Bosons with attraction between neighbours on the diamond lattice at filling 1

Each site of the infinite diamond lattice holds any number of bosons, n = b†b. A site has 4 neighbours.
H = −Σ_⟨ij⟩ K_ij − (3/2) Σ_⟨ij⟩ n_i n_j + Σ u_i, with K_ij = b_i†b_j + h.c. and u = 10n(n − 1).
Bound e, the lowest energy per site at mean density ⟨n⟩ = 1.

Bounds and percentage ranges are rounded outwards (lower ends down, upper ends up). Gaps and other percentages come from the printed numbers.

Anderson's bound writes H as a sum of overlapping cluster Hamiltonians h, each at least its lowest level. Single bonds need no chemical potential here. Each h conserves N = Σ n, so small N can be diagonalized (levels at or near the minimum are rounded down, to certified floors). For the tail of large N, h is bounded by a sum of one-site floors, since ±K_ij ≤ n_i + n_j, and 2n_i n_j ≤ n_i² + n_j².
A bond has h = −K₁₂ − (3/2)n₁n₂ + ¼(u₁ + u₂). On |1, 1⟩, |2, 0⟩ (symmetrized) it is [−3/2, −2; −2, 5]. For N = 0…2 the lowest levels are 0, −1, −2.0661. For whole n the floor is 1.75n² − 3.5n ≥ 2n − 4 on each end, so h ≥ 2N − 8, which is at least −2 from N = 3 on. So e ≥ 2 × (−2.0661) ≥ −4.133.

For the star of bonds around a site, let h be 0.72u − 2.81n at the centre, plus the mean of 0.28u + 2.42n − 2K − 3n n_centre over its 4 neighbours. For N = 0…10 the lowest levels are 0, −3.081, −3.517, −3.808, −3.969, −3.9714, −3.269, −2.356, −1.252, 0.08, 1.764. For whole n the floor is 5.7n² − 12.01n ≥ n − 7.31 on the centre and 0.325n² − 0.595n ≥ n − 1.89 on each of 4 tips, so h ≥ N − 14.87, which is at least −3.87 from N = 11 on. The stars add up to H with u replaced by u − 0.39n, so e ≥ 0.39 − 3.9714 ≥ −3.582.

Trial states bound e from above. The best Gutzwiller product of one-site states that was found has probabilities P(0), P(1), … ≈ 0.041, 0.919, 0.040, <0.001, … with |⟨b⟩| = 0.47. From its unrounded amplitudes, on-site energy 0.815, neighbours' interaction −3 and hopping −0.882 give e ≤ −3.067. Products of clusters of 2 sites, holding 1/4 of the bonds, give −3.124. Those of 4 sites, holding 3/8 of the bonds, give −3.157. A pair gas starts from n = 1 everywhere, with energy −3. Exciting a bond to (|2, 0⟩ + |0, 2⟩)/√2 costs Δ = 43/2, with matrix element τ = 2. Let ψ be the square root of a distribution that excites disjoint bonds with weight y² each, y = 0.088. As ψ ≥ 0 and no off-diagonal element of H is positive, other hops can be dropped, and a bond that is excited with probability w adds at most w(Δ − 2τ/y). The monomer–dimer recursion gives w ≥ 0.007349. With 2 bonds per site that adds at most −0.352, so e ≤ −3.352.

In the table, a cluster's bonds first have equal weights within a class, each with its share of its ends. Then each u, n, K_ij and n_i n_j gets its own weight. The chemical potential is optimized for every entry. Sectors up to the listed N are certified one by one, on symmetric states, which hold the lowest level by Perron–Frobenius. A double star is a bond and every bond that touches it. Gaps from the reweighted bounds to −3.352 are relative to T = 0.668, the size of the retained hopping energy in the pair gas.
clusters | sites | N ≤ | states in the largest sector | e ≥ (equal) | e ≥ (reweighted) | gap | seconds
bonds | 2 | 24 | 13 | −4.133 | −4.133 | 117% | 0.1
stars | 5 | 11 | 121 | −3.639 | −3.582 | 34% | 0.3
hexagons | 6 | 11 | 392 | −3.705 | −3.705 | 53% | 0.2
double stars | 8 | 17 | 11514 | −3.591 | −3.503 | 23% | 7

Once averaged over the lattice's symmetries, a state has the same ⟨n⟩, ⟨u⟩ and ⟨K⟩ throughout each class, and reweighting exploits that. The optimum of the equally weighted double stars has these uncertified averages:
part | averages | its best share of the class's u or K
α: 2 sites of degree 4 | ⟨n⟩ = 1.00, ⟨u⟩ = 0.79 | 0.83
β: 6 sites of degree 1 | ⟨n⟩ = 1.00, ⟨u⟩ = 0.40 | 0.17
1 bond α–α | ⟨K⟩ = 0.46 | 0.37
6 bonds α–β | ⟨K⟩ = 0.67 | 0.63
After reweighting, ⟨u⟩ = 0.66 on sites and ⟨K⟩ = 0.60 on bonds. Leaving the weights of n, of u or of the bonds unoptimized gives −3.503, −3.577 or −3.545. With all weights free, also making equivalent sites agree on every P(n) up to n = 4 adds nothing visible. At the reweighted optimum (−3.503) the 8-site cluster has N = 8. Thus −3.503 ≤ e ≤ −3.352, and the Gutzwiller bound is too high by 42% to 66% of T.

With the hopping scaled by s, using reweighted stars:
s | e ≥ | Gutzwiller e ≤ | its largest |⟨b⟩|
1/4 | −3.027 | −3.000 | 0
1/2 | −3.117 (limited by the tail) | −3.000 | 0
3/4 | −3.294 | −3.000 | 0
5/4 | −3.992 | −3.413 | 0.67
3/2 | −4.518 | −3.934 | 0.76
2 | −5.837 | −5.254 | 0.85
As e is concave in s, the true hopping energy at s = 1 is at least (−4.518 + 3.352)/0.5 = −2.332 and at most (−3.352 + 3.117)/0.5 = −0.47.